Interpolating in the repulsion: masses 5/4, 1 and ∞ and charges −1, −1 and 1.1

In the 3D continuum (ħ = 1), three particles with masses 5/4, 1 and ∞ and charges −1, −1 and 1.1 have
H = 0.4p₁² + p₂²/2 + 1/r₁₂ − 1.1/r₁₃ − 1.1/r₂₃.
E is the bottom of the spectrum, with particle 3 fixed.

Final and intermediate bounds are rounded outwards (lower ones down, upper ones up), with their coefficients rounded in the safe direction. Gaps come from the printed bounds.

1. Bazley's bound. Without 1/r₁₂ the ground state is exp(−11r₁₃/8 − 1.1r₂₃), at −0.75625 − 0.605 = −1.36125, and the next level is 0.45375 higher. That alone gives E ≥ −1.3613. The bare ground state has ⟨r₁₂⟩ = 3/(11/4) + 3/2.2 − (3·(11/8)² + 7·(11/8)·1.1 + 3·1.1²)/(2·2.475³) ≤ 1.799, so by Cauchy–Schwarz 1/r₁₂ is at least 1/1.799 times its projector. That lifts this one state and leaves the next level where it is.
E ≥ −1.36125 + min(1/1.799, 0.45375) = −0.9075. Let E(c) be the energy with c/r₁₂ as the repulsion. The same value −0.9075 already bounds E(0.817), since 0.45375·1.799 ≤ 0.817, so the rest of the repulsion has gone unused.

2. A coupling at which nothing binds. Below the threshold, the deeper atom's energy, E(c) would be an eigenvalue (HVZ theorem), with an eigenfunction ψ. Following Lieb, take the inner product of its equation with r₁₃ψ. The p₁² term is positive by Hardy's inequality, particle 2's atom minus E(c) is positive, and particle 1's attraction gives minus its coupling. Adding the same for r₂₃ψ, c⟨(r₁₃ + r₂₃)/r₁₂⟩ is less than the sum of the attractive couplings, and it is at least c by the triangle inequality. At c = 1.1 + 1.1 = 2.2 no eigenvalue can lie below the threshold, so E(2.2) = −0.75625.

3. Chords. E(c) is an infimum of linear functions, so it lies above its chords. More is true: after the best dilation a state has √(−⟨H⟩) = (net attraction)/(2√(kinetic energy)), which is linear in c, so their supremum √(−E) is convex and lies below its chords.
On the chord from c = 0 to 2.2, E = E(1) gives the far end the weight 1/2.2 = 5/11:
E ≥ −(6/11)·1.36125 − (5/11)·0.75625 ≥ −1.0863,
E ≥ −((6/11)·√1.36125 + (5/11)·√0.75625)² ≥ −1.0644.
On the chord from c = 0.817 to 2.2, E = E(1) gives the far end the weight (1 − 0.817)/(2.2 − 0.817) = 61/461:
E ≥ −(400/461)·0.9075 − (61/461)·0.75625 ≥ −0.8875,
E ≥ −((400/461)·√0.9075 + (61/461)·√0.75625)² ≥ −0.8867.

4. A trial state. Any state's mean energy bounds E from above. Put r₁₂ = x + y, r₁₃ = x + z, r₂₃ = y + z, with volume r₁₂r₁₃r₂₃ dx dy dz. For the weight exp(−αx − βy − γz), let Π = αβγ. In units of 1/Π³, the overlap (the integral of 1) is 2(α + β + γ)(αβ + αγ + βγ) − 4Π, and the integral of 1/r₁₂ is 2α²β² + (α + β + γ)Π. By parts, ψ = e^(−F) has ⟨p²⟩ = ⟨∇²F⟩/2. Between two exponentials with exponents a, b and a′, b′ at a particle, its p² gives (a + b)(a′ + b′) − (ab′ + a′b)(1 − cos θ), with θ the angle there, and the integral of 1 − cos θ₁ is 4α²(β + γ). Take ψ = φ + χ/2, with φ = exp(3r₁₂ − 9r₁₃ − 10r₂₃) and χ = exp(−11r₁₃ − 2r₂₃).
φ² has (α, β, γ) = (12, 14, 38), Π = 6384 and overlap 2·64·1156 − 4·6384 = 122432. 1/r₁₂ gives 2·168² + 408576 = 465024, 1/r₁₃ gives 2·456² + 408576 = 824448 and 1/r₂₃ gives 2·532² + 408576 = 974624.
Then p₁² gives −3·465024 + 9·824448 = 6024960 and p₂² gives −3·465024 + 10·974624 = 8351168. The kinetic energy is 0.4·6024960 + (1/2)·8351168 = 6585568 and the net attraction is −465024 + 1.1·824448 + 1.1·974624 = 1513955.2.
φχ has (α, β, γ) = (17, 9, 32), Π = 4896 and overlap 2·58·985 − 4·4896 = 94676. 1/r₁₂ gives 2·153² + 283968 = 330786, 1/r₁₃ gives 2·544² + 283968 = 875840 and 1/r₂₃ gives 2·288² + 283968 = 449856. The three 1 − cos θ give 47396, 15876 and 106496.
Then p₁² gives 66·94676 + 33·47396 = 7812684 and p₂² gives 14·94676 + 6·15876 = 1420720. The kinetic energy is 0.4·7812684 + (1/2)·1420720 = 3835433.6 and the net attraction is −330786 + 1.1·875840 + 1.1·449856 = 1127479.6.
χ² has (α, β, γ) = (22, 4, 26), Π = 2288 and overlap 2·52·764 − 4·2288 = 70304. 1/r₁₂ gives 2·88² + 118976 = 134464, 1/r₁₃ gives 2·572² + 118976 = 773344 and 1/r₂₃ gives 2·104² + 118976 = 140608.
Then p₁² gives 11·773344 = 8506784 and p₂² gives 2·140608 = 281216. The kinetic energy is 0.4·8506784 + (1/2)·281216 = 3543321.6 and the net attraction is −134464 + 1.1·773344 + 1.1·140608 = 870883.2.
Relative to φ², the other two have the weights (133/102)³ ≈ 2.216942 and (1/4)·(399/143)³ ≈ 5.430635. The sums are about 714119 for the norm, 34331000 for the kinetic energy and 8742960 for the attraction.
Multiplying the exponents by λ gives ⟨H⟩ ≤ 48.075λ² − 12.243λ. At λ ≈ 0.1273, E ≤ −12.243²/(4·48.075) ≤ −0.7794.

Result: −0.8867 ≤ E ≤ −0.7794. Relative to the threshold's magnitude, 0.75625, the gaps are 76.9% (no repulsion), 16.9% (Bazley), 40.6% (chord from 0), 37.7% (its square-root form), 14.3% (chord from 0.817) and 14.2% (square-root chord from 0.817). A large basis gives −0.7827 (uncertified), 0.104 above the lower bound and 0.0033 below the upper. The last particle's binding energy is between 0.0231 and 0.1305.

Second case. Three particles with masses 5/4, 1 and ∞ and charges −1, −0.9 and 1.1 have
H = 0.4p₁² + p₂²/2 + 0.9/r₁₂ − 1.1/r₁₃ − 0.99/r₂₃.

1. Bazley's bound. Without 0.9/r₁₂ the ground state is exp(−11r₁₃/8 − 0.99r₂₃), at −0.75625 − 0.49005 = −1.2463, and the next level is 0.3675375 higher. That alone gives E ≥ −1.2463. The bare ground state has ⟨r₁₂⟩ = 3/(11/4) + 3/1.98 − (3·(11/8)² + 7·(11/8)·0.99 + 3·0.99²)/(2·2.365³) ≤ 1.921, so by Cauchy–Schwarz 0.9/r₁₂ is at least 0.9/1.921 times its projector.
E ≥ −1.2463 + min(0.9/1.921, 0.3675375) ≥ −0.8788. The same value −0.8787625 already bounds E(0.707), since 0.3675375·1.921 ≤ 0.707, so the rest of the repulsion has gone unused.

2. A coupling at which nothing binds. At c = 1.1 + 0.99 = 2.09 no eigenvalue can lie below the threshold, so E(2.09) = −0.75625.

3. Chords.
On the chord from c = 0 to 2.09, E = E(0.9) gives the far end the weight 0.9/2.09 = 90/209:
E ≥ −(119/209)·1.2463 − (90/209)·0.75625 ≥ −1.0353,
E ≥ −((119/209)·√1.2463 + (90/209)·√0.75625)² ≥ −1.0204.
On the chord from c = 0.707 to 2.09, E = E(0.9) gives the far end the weight (0.9 − 0.707)/(2.09 − 0.707) = 193/1383:
E ≥ −(1190/1383)·0.8787625 − (193/1383)·0.75625 ≥ −0.8617,
E ≥ −((1190/1383)·√0.8787625 + (193/1383)·√0.75625)² ≥ −0.8612.

4. A trial state. Take ψ = φ + 2χ/3, with φ = exp(2r₁₂ − 6r₁₃ − 6r₂₃) and χ = exp(−7r₁₃ − r₂₃).
φ² has (α, β, γ) = (8, 8, 24), Π = 1536 and overlap 2·40·448 − 4·1536 = 29696. 1/r₁₂ gives 2·64² + 61440 = 69632, 1/r₁₃ gives 2·192² + 61440 = 135168 and 1/r₂₃ gives 2·192² + 61440 = 135168.
Then p₁² gives −2·69632 + 6·135168 = 671744 and p₂² gives −2·69632 + 6·135168 = 671744. The kinetic energy is 0.4·671744 + (1/2)·671744 = 604569.6 and the net attraction is −0.9·69632 + 1.1·135168 + 0.99·135168 = 219832.32.
φχ has (α, β, γ) = (11, 5, 20), Π = 1100 and overlap 2·36·375 − 4·1100 = 22600. 1/r₁₂ gives 2·55² + 39600 = 45650, 1/r₁₃ gives 2·220² + 39600 = 136400 and 1/r₂₃ gives 2·100² + 39600 = 59600. The three 1 − cos θ give 12100, 3100 and 25600.
Then p₁² gives 28·22600 + 14·12100 = 802200 and p₂² gives 4·22600 + 2·3100 = 96600. The kinetic energy is 0.4·802200 + (1/2)·96600 = 369180 and the net attraction is −0.9·45650 + 1.1·136400 + 0.99·59600 = 167959.
χ² has (α, β, γ) = (14, 2, 16), Π = 448 and overlap 2·32·284 − 4·448 = 16384. 1/r₁₂ gives 2·28² + 14336 = 15904, 1/r₁₃ gives 2·224² + 14336 = 114688 and 1/r₂₃ gives 2·32² + 14336 = 16384.
Then p₁² gives 7·114688 = 802816 and p₂² gives 16384. The kinetic energy is 0.4·802816 + (1/2)·16384 = 329318.4 and the net attraction is −0.9·15904 + 1.1·114688 + 0.99·16384 = 128063.36.
Relative to φ², the other two have the weights (4/3)·(384/275)³ ≈ 3.630232 and (4/9)·(24/7)³ ≈ 17.91254. The sums are about 405218 for the norm, 7843710 for the kinetic energy and 3123500 for the attraction.
Multiplying the exponents by λ gives ⟨H⟩ ≤ 19.357λ² − 7.7081λ. At λ ≈ 0.1991, E ≤ −7.7081²/(4·19.357) ≤ −0.7673.

Result: −0.8612 ≤ E ≤ −0.7673. Relative to the threshold's magnitude, 0.75625, the gaps are 63.3% (no repulsion), 14.7% (Bazley), 35.4% (chord from 0), 33.5% (its square-root form), 12.5% (chord from 0.707) and 12.4% (square-root chord from 0.707). A large basis gives −0.7688 (uncertified). The last particle's binding energy is between 0.0110 and 0.1050.